A bulk exciton with Rashba coupling in both bands

In effective atomic units, H = ½p² + 0.75(σ_xp_y − σ_yp_x) + 0.1(τ_xp_y − τ_yp_x) − 1/r describes the relative motion at zero total momentum, with Pauli matrices σ and τ for the two carriers and no exchange. Enclose E, the lowest level with J_z = L_z + (σ_z + τ_z)/2 = 0, odd parity under x → −x combined with σ_xτ_x and even parity in z, in the 3D continuum.

Bounds, including intermediate ones, are rounded outwards (lower ones down, upper ones up), and each ε up to which W ≥ 0 is proved is rounded down. Gaps and percentages come from the printed numbers.

The mirror parity makes the two helicities opposite, so the couplings subtract. Without the attraction, H₀ has in this sector the lowest band ½p² − √((0.65p_y)² + (0.65p_x)²). Its minimum is at |p| = 0.65, where the energy is E₀ = −0.65²/2 = −0.21125. Below, a label (m, spin) stands for its normalized projection on the mirror sector, so that m = 0 with ↑↓ has the spinor (|↑↓⟩ − |↓↑⟩)/√2.

Absorbing the coupling into a matrix gauge field costs at most (0.7225 + 0.7225)/2, so the diamagnetic inequality gives E ≥ −0.5 − 0.7225 = −1.2225. Giving 0.3p² to the attraction puts its lowest level in this sector, n = 1, at −0.5/0.6. Then the band of H₀ − 0.3p² starts at −0.65²/0.8 ≥ −0.5282. Together, E ≥ −1.3616. From above, the trial function e^(−λr) with nℓ, m, spin = 1s, 0, ↑↓ has ⟨H⟩ = 0.5λ² − λ, and λ = 1 gives E ≤ −0.5.

To prove E ≥ ε, show that H − ε has no negative eigenvalue. For a share t of the kinetic energy, write H − ε = [t(p² + λ²)/2 − 1/r] + W. The bracket is diagonal in the Sturmians, which are Coulomb functions with the common exponent λ and ⟨1/r⟩ = 1. Its entries are tλn − 1, with n = radial nodes + ℓ + 1, so only the first few are negative. If W ≥ 0, then W ≥ WP(PWP)⁻¹PW for any projector P (Aronszajn), and with P on a few Sturmians that leaves a finite matrix. For one function φ, with w = ⟨s, Wφ⟩ on each Sturmian s, the determinant changes sign, so that one negative eigenvalue is lifted, if ⟨φ, Wφ⟩ + Σw²/(tλn − 1) < 0. Sturmians left out of a table have w = 0.

Take t = 0.56, λ = 1.3 and ε = −0.96. Then the band of H₀ − 0.28p² starts at −0.65²/0.88 = −169/352. That is at least ε + tλ²/2 = −0.4868, so W ≥ 0. For the single Sturmian φ with nℓ, m, spin = 1s, 0, ↑↓,
  Wφ = [0.572/r + 0.115 + 0.75(σ_xp_y − σ_yp_x) + 0.1(τ_xp_y − τ_yp_x)]φ.
The table has each operator's element between s and φ at λ = 1. By scaling, w is their sum with the weights 0.115/1.3 ≈ 0.088462, 0.75 and 0.1, plus 0.572 for s = φ.
s (nℓ, m, spin) | overlap | σ_xp_y − σ_yp_x | τ_xp_y − τ_yp_x | w | tλn − 1 | w²/(tλn − 1)
1s, 0, ↑↓ | 1 | 0 | 0 | 0.6605 | −0.272 | −1.604
2s, 0, ↑↓ | −√2/2 | 0 | 0 | −0.06255 | 0.456 | 0.008580
2p, 1, ↓↓ | 0 | −1 | 1 | −0.6500 | 0.456 | 0.9265
The last column and ⟨φ, Wφ⟩ = 0.6605 add up to −0.0084 < 0. That lifts the bracket's only negative entry, so E ≥ −0.96.

A mixture φ = Σ c·s does better, at t = 0.49, λ = 1.3 and ε = −0.851. Then the band of H₀ − 0.245p² starts at −0.65²/1.02 = −169/408. That covers ε + tλ²/2 = −0.43695. With ⟨X⟩ for ⟨s, Xφ⟩ at λ = 1.3,
  w = ⟨s, Wφ⟩ = 0.663·n·c + 0.006⟨1⟩ + 0.75⟨σ_xp_y − σ_yp_x⟩ + 0.1⟨τ_xp_y − τ_yp_x⟩.
s (nℓ, m, spin) | c | ⟨1⟩ | ⟨σ_xp_y − σ_yp_x⟩ | ⟨τ_xp_y − τ_yp_x⟩ | w | tλn − 1 | w²/(tλn − 1)
1s, 0, ↑↓ | 20 | 15.385 | −9.0000 | 9.0000 | 7.5023 | −0.363 | −155.05
2s, 0, ↑↓ | 0 | −9.9365 | 0 | 0 | −0.059619 | 0.274 | 0.0130
2p, 1, ↓↓ | 9 | 13.846 | −21.394 | 21.394 | −1.8890 | 0.274 | 13.023
3s, 0, ↑↓ | −1 | −2.3077 | 5.1962 | −5.1962 | 1.3747 | 0.911 | 2.0744
3p, 1, ↓↓ | 0 | −6.9231 | 0 | 0 | −0.041539 | 0.911 | 0.00189
3d, 0, ↑↓ | 1 | 2.3077 | −7.3485 | 7.3485 | −2.7737 | 0.911 | 8.4450
4s, 0, ↑↓ | 0 | 1.33235 | 0 | 0 | 0.0079941 | 1.548 | 4.13e-5
4p, 1, ↓↓ | 0 | 0 | 2.0839 | −2.0839 | 1.3545 | 1.548 | 1.19
4d, 0, ↑↓ | 0 | −0.94211 | 0 | 0 | −0.0056527 | 1.548 | 2.06e-5
4f, 1, ↓↓ | 0 | 0 | −1.8974 | 1.8974 | −1.2333 | 1.548 | 0.983
Here Σ cw = 128.9 and the last column sums to −129.3. Their total is negative, so E ≥ −0.851.

Now P takes all Sturmians with n ≤ N. The upper bound is Rayleigh–Ritz's in the same shells, with its own λ, and both are checked in interval arithmetic.
N | functions | λ | t | lower | upper | gap/binding | seconds, given λ
1 | 1 | 1.4 | 0.52 | −0.96 | −0.50 | 0.73 | 0.007
2 | 3 | 1.3 | 0.507 | −0.859 | −0.810 | 0.078 | 0.009
3 | 6 | 1.3 | 0.498 | −0.8434 | −0.8364 | 0.011 | 0.009
5 | 15 | 1.3 | 0.497 | −0.841297 | −0.841220 | 1.2e-4 | 0.01
7 | 28 | 1.3 | 0.497 | −0.84127664 | −0.84127596 | 1.1e-6 | 0.01
10 | 55 | 1.3 | 0.49 | −0.84127646982 | −0.84127646935 | 7.5e-10 | 0.01
The binding energy obeys 0.63002646935 ≤ E₀ − E ≤ 0.63002646982, and relative gaps use its lower end. The earlier lower bounds fall short of the best upper one by 61% (diamagnetic inequality), 83% (shared kinetic energy), 19% (one-function projection) and 1.5% (mixture).

Perturbation theory from −1/2 adds −0.4225 (ℓ = 1) at second order. Its total, −0.9225, is below the best lower bound by 13% of the binding energy.

Keeping only the lowest angular momenta, at N = 5 and the same λ, with t searched afresh:
max ℓ | its weight in ψ at N = 10 (uncertified) | lower | upper
0 | 0.6906 | −0.96 | −0.49
1 | 0.2863 | −0.857 | −0.820
2 | 0.0201 | −0.8428 | −0.8382
3 | 0.0028 | −0.84141 | −0.84100

At N = 5 and λ = 1.3, a small t leaves more Sturmians with tλn < 1, and a large t makes W ≥ 0 fail sooner:
t | 1/(tλ) | W ≥ 0 is proved up to ε = | lower
0.05 | 15.4 | −0.2647 | none found
0.1 | 7.69 | −0.3193 | none found
0.3 | 2.56 | −0.5553 | −0.84143
0.497 | 1.55 | −0.8400 | −0.841297
0.74 | 1.04 | −1.4378 | −1.438

The best Ritz function's moments (uncertified), with the first trial's in brackets, are ⟨1/r⟩ ≈ 1.08 (1.00), ⟨r⟩ ≈ 1.36 (1.50), ⟨σ_xp_y − σ_yp_x⟩ ≈ −0.924 (0), ⟨τ_xp_y − τ_yp_x⟩ ≈ 0.924 (0) and ⟨σ·τ⟩ ≈ −1.84 (−3.00).

Other levels, bounded the same way:
sector | level | lower | upper | level − E ≥ | ≤
J_z = 0, even mirror parity, even in z | 1 | −1.04546 | −1.04545 | −0.20419 | −0.20417
J_z = 1, even in z | 1 | −0.96764 | −0.96763 | −0.12637 | −0.12635
J_z = 2, even in z | 1 | −0.64157 | −0.64155 | 0.19970 | 0.19973

The sector's lowest level of H + g(σ_xp_y − σ_yp_x) is concave in g, and its slope is the mean ⟨σ_xp_y − σ_yp_x⟩. So the chords between lower bounds at ±g and E ≤ −0.84127646935 enclose that mean.
g | lower at g | lower at −g | mean ≥ | ≤
0.2 | −1.04545641850 | −0.67701483469 | −1.03 | −0.82
0.02 | −0.85995864449 | −0.82299034142 | −0.935 | −0.914
0.002 | −0.84312692418 | −0.83942997561 | −0.9253 | −0.9232